An electron in a layer with a Coulomb-like wall potential and an electric field: Temple and Lehmann bounds

In effective atomic units, H = −½ d²/dz² − 0.5/z + 0.005z acts in the 1D continuum region 0 < z < 10, with ψ = 0 on both walls. The electric force is 0.005, towards the left wall. Enclose E, the second level.

Bounds, including intermediate ones, are rounded outwards (lower ones down, upper ones up). Gaps and percentages come from the printed numbers.

If E < ρ ≤ E₃, the third level, then (H − E)(H − ρ) ≥ 0. That gives Temple's E ≥ ⟨H⟩ − variance/(ρ − ⟨H⟩) whenever ⟨H⟩ < ρ. The term 0.005z is at least 0. Removing the wall at z = 10 lowers every level, to the Coulomb level n = 3, so E₃ ≥ −0.5²/(2·3²) ≥ −0.01389. A share 0.53 of the kinetic energy holds −0.5/z above its level n = 1, −0.125/0.53. The other 0.47 sees the empty cavity, whose third level exceeds 0.4441, so E₃ ≥ 0.47·0.4441 − 0.125/0.53 ≥ −0.02713. The tangent 0.5/z ≤ (1/8)/z² + 1/2 turns the empty cavity's Bessel order 1/2 into 0. That function's third positive zero exceeds 8.653, so E₃ ≥ 8.653²/200 − 1/2 ≥ −0.1257. For a higher floor, a polynomial with two nodes whose local energy Hψ/ψ is proved to exceed 0.289 shows that E₃ does too. Rounding down, take ρ = 0.28.

Put z = 10x and write ψ = f(x). On 0 < x < 1,
  Hf = [−x f″ − (10 − 10x²)f]/(200x).
The measure is dx, and f needs f(0) = 0 and f(1) = 0. The first three basis functions are
  f₁ = x − x²,  Hf₁ = −1/25 + (1/20)x + (1/20)x² − (1/20)x³
  f₂ = x² − x³,  Hf₂ = −1/100 − (1/50)x + (1/20)x² + (1/20)x³ − (1/20)x⁴
  f₃ = x³ − x⁴,  Hf₃ = −(3/100)x + (1/100)x² + (1/20)x³ + (1/20)x⁴ − (1/20)x⁵
i, j | ⟨fᵢ, fⱼ⟩ | ⟨fᵢ, Hfⱼ⟩ | ⟨Hfᵢ, Hfⱼ⟩
1, 1 | 1/30 | −1/600 | 157/420000
1, 2 | 1/60 | −1/2800 | 277/1680000
2, 2 | 1/105 | 11/84000 | 283/2520000
1, 3 | 1/105 | −1/28000 | 241/2520000
2, 3 | 1/168 | 1/4500 | 509/5040000
3, 3 | 1/252 | 17/63000 | 7951/69300000

The 2×2 secular equation 7000ε² − 70ε − 61 = 0 has roots −0.088484 and 0.098485 (rounded up), so E ≤ 0.098485. Lehmann's vector, which maximizes the Temple bound, is near
  f = f₁ − 3f₂ = x − 4x² + 3x³,
  Hf = −1/100 + (11/100)x − (1/10)x² − (1/5)x³ + (3/20)x⁴,
with ⟨H⟩ = 139/1600 ≈ 0.0869 and variance 0.01320. Subtracting 0.01320/0.1931 ≈ 0.0684 gives E ≥ 0.0185.
The 3×3 secular equation ε³ − 0.320000ε² − 0.0220333ε + 0.00244758 ≈ 0 has roots −0.10595, 0.063781 and 0.36218 (rounded up), so E ≤ 0.063781. Lehmann's vector is near
  f = 6f₁ − 22f₂ + 13f₃ = 6x − 28x² + 35x³ − 13x⁴,
  Hf = −1/50 + (7/20)x − (67/100)x² − (3/4)x³ + (7/4)x⁴ − (13/20)x⁵,
with ⟨H⟩ = 23/350 ≈ 0.06571 and variance 7.962e-4. Subtracting 7.962e-4/0.2143 ≈ 0.00372 gives E ≥ 0.06199.

More polynomials close the gap, which is given relative to Δ = E₃ − E ≈ 0.227:
functions | Ritz upper | Temple with Ritz's vector | Lehmann lower | gap/Δ | seconds
2 | 0.099 | 0.004 | 0.018 | 0.36 | 0.002
3 | 0.0638 | 0.0573 | 0.0620 | 0.0079 | 0.003
4 | 0.062668 | 0.062122 | 0.062576 | 4.1e-4 | 0.005
5 | 0.062636 | 0.062452 | 0.062602 | 1.5e-4 | 0.005
7 | 0.062626944 | 0.062626860 | 0.062626912 | 1.4e-7 | 0.009
9 | 0.062626941684 | 0.062626941626 | 0.062626941665 | 8.4e-11 | 0.01

The lower bound that each floor gives, with three functions:
floor | ρ | Lehmann
free atom | −0.01389 | no bound
shared kinetic energy | −0.02713 | no bound
inverse-square tangent | −0.1257 | no bound
local energy | 0.289 | 0.06215
At ρ = 0.28, raising the lower bound from 0.0620 to 0.062626941665 closes 35% of the 3-function gap.

Local-energy bounds on the same level as the outer wall moves:
outer wall's z | lower | upper
7 | 0.18912 | 0.18913
9 | 0.08755 | 0.08756
10 | 0.06262 | 0.06263
13 | 0.02902 | 0.02903